A one-dimensional mixture of two Bose gases and one Fermi gas with contact repulsion

Spinless particles fill an infinite line, with ħ = 1, total density 1 and pair potentials λc δ(x − x′). We bound the ground-state energy per particle, E, at λ = 0.05, 0.2, 0.5 and 2.

Species | Density | Mass | c with A | c with B | c with C
A (boson) | 0.5 | 1 | 2 | 2 | 1
B (boson) | 0.2 | 1 | 2 | 6 | 1
C (fermion) | 0.3 | 1 | 1 | 1 | –

Bounds on E and e(γ) are rounded outwards (lower ones down, upper ones up). Gaps come from the printed numbers.

A Lieb–Liniger gas of density n, inverse mass μ and coupling g has the energy density μn³e(γ)/2, with γ = g/(μn). Here e rises from γ at weak coupling to π²/3, and is enclosed from its integral equation, at the unrounded γ. The lowest state of any symmetry is bosonic, so this is a lower bound for any set of species that share μ and g. Split H into such pieces, where the μ's of those that hold a species add to at most its 1/mass, and the g's of those that hold a pair to at most its λc. The pieces' energies add to a lower bound. Like fermions never meet, so their coupling counts as ∞.

λ | Piece | n | μ | g | γ | e(γ) ≥ | Energy
0.05 | ABC | 1 | 0.074 | 0.05 | 0.676 | 0.4691 | 0.01736
0.05 | AB | 0.7 | 0.51 | 0.05 | 0.140 | 0.1190 | 0.01041
0.05 | B | 0.2 | 0.416 | 0.2 | 2.40 | 1.182 | 0.00197
0.05 | C | 0.3 | 0.926 | ∞ | ∞ | 3.289 | 0.04112
So E ≥ 0.0708.
0.2 | ABC | 1 | 0.26 | 0.2 | 0.769 | 0.52064 | 0.06768
0.2 | AB | 0.7 | 0.6 | 0.2 | 0.476 | 0.35127 | 0.03615
0.2 | B | 0.2 | 0.14 | 0.8 | 28.6 | 2.8755 | 0.00161
0.2 | C | 0.3 | 0.74 | ∞ | ∞ | 3.2898 | 0.03287
So E ≥ 0.1383.
0.5 | ABC | 1 | 0.47 | 0.5 | 1.06 | 0.6699 | 0.1574
0.5 | AB | 0.7 | 0.53 | 0.5 | 1.35 | 0.7985 | 0.0726
0.5 | C | 0.3 | 0.53 | ∞ | ∞ | 3.289 | 0.0235
So E ≥ 0.253. Unused coupling: BB 2.
2 | ABC | 1 | 0.65 | 2 | 3.08 | 1.372 | 0.4459
2 | AB | 0.7 | 0.346 | 2 | 8.26 | 2.170 | 0.1288
2 | B | 0.2 | 0.004 | 8 | 10000 | 3.288 | 0.0001
2 | C | 0.3 | 0.35 | ∞ | ∞ | 3.289 | 0.0155
So E ≥ 0.590.

From above, a group of species shares one Lieb–Liniger wavefunction, with μ averaged over its particles and g over its pairs. Groups that overlap are independent, and add the mean field λc n n′ for each two of their species.

λ | Group | n | μ | g | γ | e(γ) ≤ | Energy
0.05 | A | 0.5 | 1 | 0.1 | 0.200 | 0.1647 | 0.01029
0.05 | B | 0.2 | 1 | 0.3 | 1.50 | 0.8624 | 0.00345
0.05 | C | 0.3 | 1 | ∞ | ∞ | 3.290 | 0.04442
Mean field adds 0.02050, so E ≤ 0.0787.
0.2 | AB | 0.7 | 1 | 114/245 | 0.665 | 0.4630 | 0.07940
0.2 | C | 0.3 | 1 | ∞ | ∞ | 3.290 | 0.04442
Mean field adds 0.04200, so E ≤ 0.1659.
0.5 | AB | 0.7 | 1 | 57/49 | 1.66 | 0.9266 | 0.1589
0.5 | C | 0.3 | 1 | ∞ | ∞ | 3.290 | 0.0444
Mean field adds 0.1050, so E ≤ 0.309.
2 | AB | 0.7 | 1 | 228/49 | 6.65 | 2.002 | 0.3433
2 | C | 0.3 | 1 | ∞ | ∞ | 3.290 | 0.0444
Mean field adds 0.4200, so E ≤ 0.808.

Method | λ = 0.05 | λ = 0.2 | λ = 0.5 | λ = 2
E ≥, pieces of one species (0.02 s per λ) | 0.0581 | 0.0856 | 0.120 | 0.190
E ≥, pieces of up to two species (0.05 s) | 0.0673 | 0.1192 | 0.208 | 0.454
E ≥, pieces of up to three species (0.07 s) | 0.0708 | 0.1383 | 0.253 | 0.590
E ≤, all independent | 0.0787 | 0.1677 | 0.326 | 1.011
E ≤, one group | 1.6450 | 1.6450 | 1.645 | 1.645
E ≤, all apart | 0.1944 | 0.3813 | 0.601 | 1.060
E ≤, best grouping | 0.0787 | 0.1659 | 0.309 | 0.808
best gap/upper bound | 10% | 17% | 18% | 27%